A screened interlayer exciton in a magnetic field

For layers 0.25 apart with screening length r₀ = 10, the attraction is modelled as v = ∫₀^∞ e^(−t) dt/√(r² + 0.0625 + 100t²). In excitonic units the relative motion in the continuum plane has H = −½∇² + V, with V = −v + 0.00125r² for equal masses and zero pseudomomentum in a field B = 0.1. Enclose E, the third level with angular momentum m = 0.

Bounds are rounded outwards (lower ones down, upper ones up), and coefficients so as to lower each tangent and raise the parabola. Gaps and percentages come from the printed numbers.

Near 0, v ≈ 0.3829, and far out v ≈ 1/r − (3201/32)/r³. Since V ≥ −1/r, the Coulomb level with two nodes, n = 5/2, gives E ≥ −1²/(2·2.5²) = −2/25. V is convex in 1/r, so it lies above its tangent at r = 6.4, 0.116 − 1.067/r. Hence E ≥ 0.116 − 1.067²/(2·2.5²) ≥ 0.0249. V is concave in r², so it lies below the parabola −0.1057 + 0.001556r² that touches at r = 9.5. Its frequency is ω = √0.003112, so E ≤ −0.1057 + 5ω ≤ 0.1733.

Some values, each from the unrounded v:
r | r·v | V | tangent | parabola
0.3 | 0.102 | −0.340 | −3.44 | −0.106
0.9 | 0.232 | −0.256 | −1.07 | −0.104
2 | 0.378 | −0.184 | −0.418 | −0.0995
4 | 0.537 | −0.114 | −0.151 | −0.0808
6 | 0.636 | −0.0610 | −0.0618 | −0.0497
9 | 0.731 | 0.0200 | −0.00256 | 0.0203
10 | 0.754 | 0.0496 | 0.00930 | 0.0499
20 | 0.881 | 0.456 | 0.0627 | 0.517
40 | 0.955 | 1.98 | 0.0893 | 2.38

Temple's E ≥ ⟨H⟩ − variance/(ρ − ⟨H⟩) needs a floor ρ under all but three levels of m = 0. The tangent at r = 7.8, with n = 7/2, gives 0.1983 − 1.653²/(2·3.5²) ≥ 0.0867, which is below E. Counting nodes in a staircase below V gives ρ = 0.253.

Lehmann's and Ritz's bounds from (1 + αr)exp(−αr), with a geometric sequence of α chosen afresh in each row. The moments (uncertified) are Ritz's, and the variance is that of the mixture with the highest Temple bound. Gaps are relative to the last ⟨v⟩.
functions | first α | ratio | ⟨r⟩ | ⟨v⟩ | variance | lower | upper | gap/⟨v⟩ | seconds, given the α
3 | 0.39 | 1.2 | 8.61 | 0.119 | 0.0073 | 0.03 | 0.19 | 1.6 | 0.1
4 | 0.4 | 1.3 | 9.56 | 0.0990 | 0.0053 | 0.105 | 0.168 | 0.62 | 0.05
5 | 0.5 | 1.2 | 9.15 | 0.0996 | 0.0019 | 0.136 | 0.157 | 0.21 | 0.06
7 | 0.6 | 1.2 | 8.67 | 0.102 | 5.8e-4 | 0.1450 | 0.1501 | 0.050 | 0.08
10 | 0.5 | 1.2 | 8.56 | 0.102 | 8.1e-5 | 0.14789 | 0.14852 | 0.0062 | 0.1
14 | 0.2 | 1.2 | 8.55 | 0.102 | 2.8e-5 | 0.148311 | 0.148411 | 9.8e-4 | 0.2
19 | 0.1 | 1.2 | 8.55 | 0.102 | 1.8e-6 | 0.148382 | 0.148398 | 1.6e-4 | 0.2

So 0.148382 ≤ E ≤ 0.148398. Half of the variance comes from r < 14 with three functions, and from r < 12 with 19. Relative to ⟨v⟩, the earlier lower bounds fall short of the best upper one by 224% (Coulomb) and 121% (tangent).

Varying B:
B | tangent | parabola | lower | upper
0.035 | −0.03039 | 0.03438 | 0.01359 | 0.01361
0.07 | −0.0026 | 0.10699 | 0.08344 | 0.08351
0.1 | 0.0249 | 0.1733 | 0.14838 | 0.14840
0.14 | 0.0652 | 0.264 | 0.23818 | 0.23830
0.28 | 0.2165 | 0.5932 | 0.56533 | 0.56587